Effective mass along ∇x from the ground state's density, in a body-centred cubic lattice with space group Im3̄m

In the infinite continuum, H = −∇² + (∇²√ρ)/√ρ has ground state √ρ, where

ρ = 1 + 0.6 C₁
C₁ = cos 2x cos y cos z + cyclic

For small k along ∇x the lowest band is φ|k|². Bound φ = m/m*, which is also a mean-field condensate's superfluid fraction at this density. “+ cyclic” adds the two images, under x → y → z → x, of all the terms before it in its sum.

Bounds are rounded outwards (lower ones down, upper ones up). Percentages come from the printed numbers.

For periodic u, the state √ρ exp(iκ(x + u)) has energy κ²J, where J = ⟨ρ|∇(x + u)|²⟩ is a mean over the cell. The best u is exact to order κ², so φ = min J. Subdivision and a term-by-term estimate prove 0.09 ≤ ρ ≤ 2.8, so φ ≥ 0.09. By Cauchy–Schwarz, any conserved current also gives a lower bound. A uniform one gives φ ≥ 1/⟨1/ρ⟩ ≥ 0.82, and straight streamlines (Leggett) the mean of each line's harmonic mean, φ ≥ 0.84. At fixed x, ρ averages to 1, so no u(x) improves on φ ≤ 1.

Any u has a residual r = ∇·ρ∇(x + u), and correcting it would lower J by exactly ⟨r (−∇·ρ∇)⁻¹ r⟩. Replacing ρ there by its extremes puts the minimum between J − R/0.09 and J − R/2.8, where R = ⟨r (−∇²)⁻¹ r⟩. These 18 waves are needed, with −∇²f = tf:

wave | t | mean square
f₁ = sin 2x cos y cos z | 6 | 1/8
f₂ = sin x cos 2y cos z + sin x cos y cos 2z | 6 | 1/4
f₃ = sin x cos y + sin x cos z | 2 | 1/2
f₄ = sin 2x | 4 | 1/2
f₅ = sin 2x cos 2y + sin 2x cos 2z | 8 | 1/2
f₆ = sin 3x cos y + sin 3x cos z | 10 | 1/2
f₇ = sin x cos 3y + sin x cos 3z | 10 | 1/2
f₈ = sin 3x cos 2y cos z + sin 3x cos y cos 2z | 14 | 1/4
f₉ = sin 2x cos 3y cos z + sin 2x cos y cos 3z | 14 | 1/4
f₁₀ = sin x cos 3y cos 2z + sin x cos 2y cos 3z | 14 | 1/4
f₁₁ = sin 4x | 16 | 1/2
f₁₂ = sin 3x cos 3y + sin 3x cos 3z | 18 | 1/2
f₁₃ = sin 4x cos 2y + sin 4x cos 2z | 20 | 1/2
f₁₄ = sin 2x cos 4y + sin 2x cos 4z | 20 | 1/2
f₁₅ = sin 3x cos 3y cos 2z + sin 3x cos 2y cos 3z | 22 | 1/4
f₁₆ = sin 2x cos 3y cos 3z | 22 | 1/8
f₁₇ = sin 4x cos 2y cos 2z | 24 | 1/8
f₁₈ = sin 2x cos 4y cos 2z + sin 2x cos 2y cos 4z | 24 | 1/4

∇x·∇C₁ = −2 f₁ − f₂. So u = 0 has r = −1.2 f₁ − 0.6 f₂ and R = 1.2²×(1/8)/6 + 0.6²×(1/4)/6 ≈ 0.04500, giving 0.500 ≤ φ ≤ 0.984, which gains nothing from below. Next vary u in f₁ and f₂.

−∇·(C₁∇f₁) = (3/8) f₂ + (1/8) f₃ + (5/8) f₆ + (5/8) f₇ + (7/8) f₈ + (7/8) f₁₀ + f₁₁ + (9/8) f₁₂ + (5/4) f₁₃ + (11/8) f₁₅ + (3/2) f₁₇
−∇·(C₁∇f₂) = (3/4) f₁ − (3/8) f₂ − (1/8) f₃ + (1/2) f₄ + (1/2) f₅ + (5/8) f₆ − (5/8) f₇ + (7/8) f₈ + (7/4) f₉ − (7/8) f₁₀ + (9/8) f₁₂ + (5/4) f₁₄ + (11/8) f₁₅ + (11/4) f₁₆ + (3/2) f₁₈

With coefficients c₁ and c₂, J = 1 + 0.3 c₁ + 0.3 c₂ + 0.75 c₁² + 0.1125 c₁c₂ + 1.44375 c₂². Near its minimum, u = −0.19 f₁ − 0.1 f₂ has J ≈ 0.95665 and
r = −0.015 f₁ + 0.02025 f₂ + 0.00675 f₃ + 0.03 f₄ + 0.03 f₅ + 0.10875 f₆ + 0.03375 f₇ + 0.15225 f₈ + 0.105 f₉ + 0.04725 f₁₀ + 0.114 f₁₁ + 0.19575 f₁₂ + 0.1425 f₁₃ + 0.075 f₁₄ + 0.23925 f₁₅ + 0.165 f₁₆ + 0.171 f₁₇ + 0.09 f₁₈.
Then R ≈ 0.00466 (its largest parts being 23% from f₁₂, 14% from f₁₅ and 13% from f₆), so 0.904 ≤ φ ≤ 0.955. The best u has the symmetry of ∇x·∇ρ, and all such waves up to a cutoff give:

symmetrized waves in u | J ≤ | φ ≥ | φ ≤ | width/(1 − φ) | time
4 with t ≤ 6 | 0.957 | 0.907 | 0.955 | 99% | 0.9 ms
11 with t ≤ 14 | 0.956 | 0.923 | 0.955 | 66% | 10 ms
26 with t ≤ 26 | 0.9524 | 0.9467 | 0.9522 | 11% | 1 ms
59 with t ≤ 50 | 0.95176 | 0.95083 | 0.95173 | 1.9% | 10 ms
137 with t ≤ 90 | 0.951644 | 0.951561 | 0.951642 | 0.17% | 3 ms
307 with t ≤ 162 | 0.9516311 | 0.9516244 | 0.9516309 | 0.013% | 31 ms
664 with t ≤ 274 | 0.95162991 | 0.95162949 | 0.95162990 | 0.00085% | 0.1 s

So 1.05082868 ≤ m*/m ≤ 1.05082915. Second order in ρ − 1 gives 1 − 0.04500, which is provably too high, by about 7.0% of 1 − φ.

Changing the modulation gives:

ρ | second order | certified φ
1 + 0.3 C₁ | 0.9888 | [0.9886, 0.9887]
1 − 0.3 C₁ | 0.9888 | [0.9880, 0.9881]